22 spin-polarized electrons in a three-dimensional parabolic dot

N = 22 spin-polarized electrons have H = Σ½(pᵢ² + rᵢ²) + ΣV(rᵢⱼ) on ℝ³, in oscillator units, with V = 0.25/r for each of 231 pair distances r. This is Hooke's atom with ω = 16 in atomic units. E is the ground-state energy.

Bounds are rounded outwards (lower ones down, upper ones up), and the constants in the tangent and Onsager bounds in the safe direction. Gaps come from the printed numbers.

Filling shells gives 1 × 1.5 + 3 × 2.5 + 6 × 3.5 + 10 × 4.5 + 2 × 5.5 = 86 for V = 0, of which 84.5 is internal. Keeping fractions x of the internal kinetic energy and y of the trap leaves 84.5√(xy).

Tangent: convexity in r² gives 1/r ≥ 3/(2 × 3) − r²/(2 × 3³). Over 231 pairs that uses 22 × 0.25/3³ ≤ 0.20371 of the trap, so E ≥ 1.5 + 84.5√0.79629 + 86.625/3, at least 105.77.

Pairs: give them 0.02 of the kinetic energy and 0.22 of the trap, as 0.04p²/22 + 0.22r²/44 + 0.25/r each. Its levels are certified to be at least 0.1339 in odd states. So E ≥ 1.5 + 84.5√(0.98 × 0.78) + 231 × 0.1339 ≥ 106.30. Giving them everything, as Hall and Post do, yields 82.25.

Onsager: centre a countercharge 22 on the centre of mass, ρ = 0, filling a ball of radius 2.9. Its potential is at least 33(1 − ρ²/25.23)/2.9, and its self-energy is 290.4/2.9. Spreading each electron in a ball of radius 2.9/∛22 costs at most 0.9∛22/2.9. As field energy is positive, ΣV + 0.22552 × ½Σρᵢ² ≥ 0.25 × (150.206 − 19.132) up to rounding, so E ≥ 1.5 + 84.5√0.77448 + 32.768, at least 108.63.

From above, average the C(15, 2) determinants of least quanta at internal frequency Ω. By relative quanta q, with 1/r in units of √(Ω/2π):
q | pairs | ⟨1/r⟩ | product
1 | 1563/16 | 4/3 | 130.250
3 | 1495/16 | 1 | 93.438
5 | 593/16 | 5/6 | 30.885
7 | 45/16 | 35/48 | 2.051
The sum is 256.624, so the energy is 1.5 + 42.25(Ω + 1/Ω) + 25.595√Ω, and Ω = 0.87 gives E ≤ 110.70.

Relative to the shift 110.70 − 86, the gaps are 20% for the tangent, 18% for pairs and 8.4% for Onsager, so 108.63 ≤ E ≤ 110.70.

For other N:
N | free | tangent point | tangent bound | radius | Onsager | Ω | upper
11 | 34.5 | 2.65 | 39.74 | 2.6 | 40.16 | 0.91 | 40.95
21 | 80.5 | 2.95 | 98.65 | 2.85 | 101.20 | 0.87 | 103.14
23 | 91.5 | 3.05 | 112.97 | 2.9 | 116.14 | 0.87 | 118.35
44 | 216 | 3.4 | 287.86 | 3.25 | 301.60 | 0.82 | 306.84